Three qubits on a triangle with XY exchange, and one mode with longitudinal coupling

With Pauli matrices X, Y, Z and an untruncated oscillator a, in units of a's quantum,
H = 0.25(Z₁ + Z₂ + Z₃) − 0.25(X₁X₂ + Y₁Y₂ + X₁X₃ + Y₁Y₃ + X₂X₃ + Y₂Y₃) + a†a + Z₂(a + a†).
Bound the ground energy E from below, by sums of squares and by constraints on the ground state's moments.

Bounds are rounded outwards (lower ones down, upper ones up). Gaps and percentages come from the printed numbers, unless stated otherwise.

H is real and commutes with Z₁Z₂Z₃ and the relabelling (3 → 1, 1 → 3). A Ritz state with up to 12 quanta gives E ≤ −1.899448, which is S ≈ 0.649 below the uncoupled level at −1.250. Dropping the square A†A with A = Z₂ + a leaves −1 + 0.25(Z₁ + Z₂ + Z₃) − 0.25(X₁X₂ + Y₁Y₂ + X₁X₃ + Y₁Y₃ + X₂X₃ + Y₂Y₃), so E ≥ −2.2500, a gap of 0.54 S.

Any other squares A†A may be dropped too, if what remains acts on the qubits alone. Letting A combine a, a† and qubit operators of the same symmetry gives −1.9564, closing 84% of that gap. Further terms in A, the best pair first, with the runners-up in brackets:
Z₂a and Z₂a†: −1.9361, 90% closed (in their place, the pair with Z₁Z₃a would reach about −1.9450 and that with X₁X₃a −1.9471).

Pruned and rounded, such a certificate is H = R + Σ Qᵢⱼvᵢ†vⱼ, with Q positive semidefinite and given by its lower triangle:
v = (1, Z₂, i(X₁Y₂ + Y₂X₃), i(Y₁X₂ + X₂Y₃), a, a†, Z₂a, Z₂a†),
Q = [0.15; 0.023, 0.913; −0.011, −0.125, 0.022; 0.011, 0.125, −0.02, 0.022; −0.004, 0.522, −0.053, 0.053, 0.42; 0.033, 0.303, −0.053, 0.053, 0.107, 0.142; 0.174, −0.275, 0.039, −0.039, −0.102, −0.102, 0.356; 0.001, 0.246, −0.039, 0.039, 0.102, 0.102, −0.107, 0.082].
Expanding reproduces H's terms with oscillators, here up to adjoints and relabelling:
Z₂a: 0.174 + 0.001 + 0.522 + 0.303 = 1
a†a: 0.42 + 0.142 + 0.356 + 0.082 = 1
a: −0.004 + 0.033 − 0.275 + 0.246 = 0
X₁X₂a: 0.039 − 0.039 = 0
iX₁Y₂a: 0.053 − 0.053 = 0
iY₁X₂a: −0.053 + 0.053 = 0
Y₁Y₂a: 0.039 − 0.039 = 0
a²: 0.107 − 0.107 = 0
Z₂a²: 0.102 − 0.102 = 0
Z₂a†a: −2·0.102 + 2·0.102 = 0
What remains is R = −1.375 + 0.25(Z₁ + Z₃) + 0.04(Z₁Z₂ + Z₂Z₃) − 0.294(X₁X₃ + Y₁Y₃), whose lowest eigenvalue gives E ≥ −1.963. This short version closes 82% of the first gap.

Allowing every A that is linear in the oscillator is the same as minimizing ⟨H⟩ over moments of degree 2 with all ⟨A†A⟩ ≥ 0, and gives −1.9055. An eigenstate also has ⟨[H, O]⟩ = 0, which that optimum violates. Of the most violated cases, these four gain most, with shares from unrounded bounds:
[H, X₁X₂Z₃a] = iX₁Y₂Z₃ + 0.5i(X₁Y₃a + X₂Y₃a) − X₁X₂Z₃a + 0.5i(X₁Y₂Z₃a + Y₁X₂Z₃a) + 2i(X₁Y₂Z₃a² + X₁Y₂Z₃a†a) has the mean 0.057. Imposed alone, it closes 10% of what is left.
[H, Y₁Y₂Z₃a] = −iY₁X₂Z₃ − 0.5i(Y₁X₃a + Y₂X₃a) − 0.5i(X₁Y₂Z₃a + Y₁X₂Z₃a) − Y₁Y₂Z₃a − 2i(Y₁X₂Z₃a² + Y₁X₂Z₃a†a) has the mean 0.057. Imposed alone, it closes 10% of what is left.
[H, Y₁Y₂a] = −iY₁X₂ − 0.5i(X₁Y₂a + Y₁X₂a) − Y₁Y₂a − 0.5i(Y₁Z₂X₃a + Z₁Y₂X₃a) − 2i(Y₁X₂a² + Y₁X₂a†a) has the mean −0.057. Imposed alone, it closes 10% of what is left.
[H, X₁X₂a] = iX₁Y₂ − X₁X₂a + 0.5i(X₁Y₂a + Y₁X₂a) + 0.5i(X₁Z₂Y₃a + Z₁X₂Y₃a) + 2i(X₁Y₂a² + X₁Y₂a†a) has the mean −0.057. Imposed alone, it closes 10% of what is left.
A ground state has ⟨O†[H, O]⟩ ≥ 0 as well, since O cannot lower its energy. One case limits the fourth moment:
O = a²: ⟨2Z₂a†²a + 2a†²a²⟩ ≤ 0.

In the table O runs over the products whose commutator fits the degree, and ⟨Oᵢ†[H, Oⱼ]⟩ is a positive matrix.
constraints | moments | lower bound | gap/S | time
degree 2: squares | 67 | −1.9055 | 0.0093 | 30 ms
and [H, O] | 67 | −1.9008 | 0.0021 | 20 ms
and O†[H, O] | 67 | −1.9008 | 0.0021 | 0.3 s
degree 4: squares alone | 161 | −1.9055 | 0.0093 | 0.2 s
and O†[H, O] for O = a² | 161 | −1.90018 | 0.0011 | 0.1 s
and [H, O] | 161 | −1.89976 | 4.8e-4 | 0.1 s
and O†[H, O] | 161 | −1.899525* | 1.2e-4 | 4 s
*Proved, but the solver was too inaccurate to tell whether these constraints give more.
Squares of degree 4 alone gain nothing, as their quartic terms cannot cancel. The solver's residuals are bounded with the ground state's ‖aᵏψ‖ ≤ 1, which follows from taking those powers for O. Maximizing ⟨H⟩ under the last row's constraints gives E ≤ −1.89933 with no trial state.

With ⟨H⟩ held below the Ritz bound, the sixth row encloses these moments of the equal mixture of ground states:
moment | first row's optimum (uncertified) | proved
⟨Z₁⟩ | −0.106 | [−0.081, −0.078]
⟨Z₂⟩ | −0.789 | [−0.844, −0.838]
⟨X₁X₂⟩ | 0.302 | [0.294, 0.296]
⟨Y₁Y₂⟩ | 0.302 | [0.294, 0.296]
⟨X₁X₃⟩ | 0.894 | [0.919, 0.922]
⟨Y₁Y₃⟩ | 0.894 | [0.919, 0.922]
⟨Z₂a⟩ | −0.840 | [−0.837, −0.834]
⟨a²⟩ | 0.840 | [0.834, 0.837]
⟨a†a⟩ | 0.774 | [0.774, 0.780]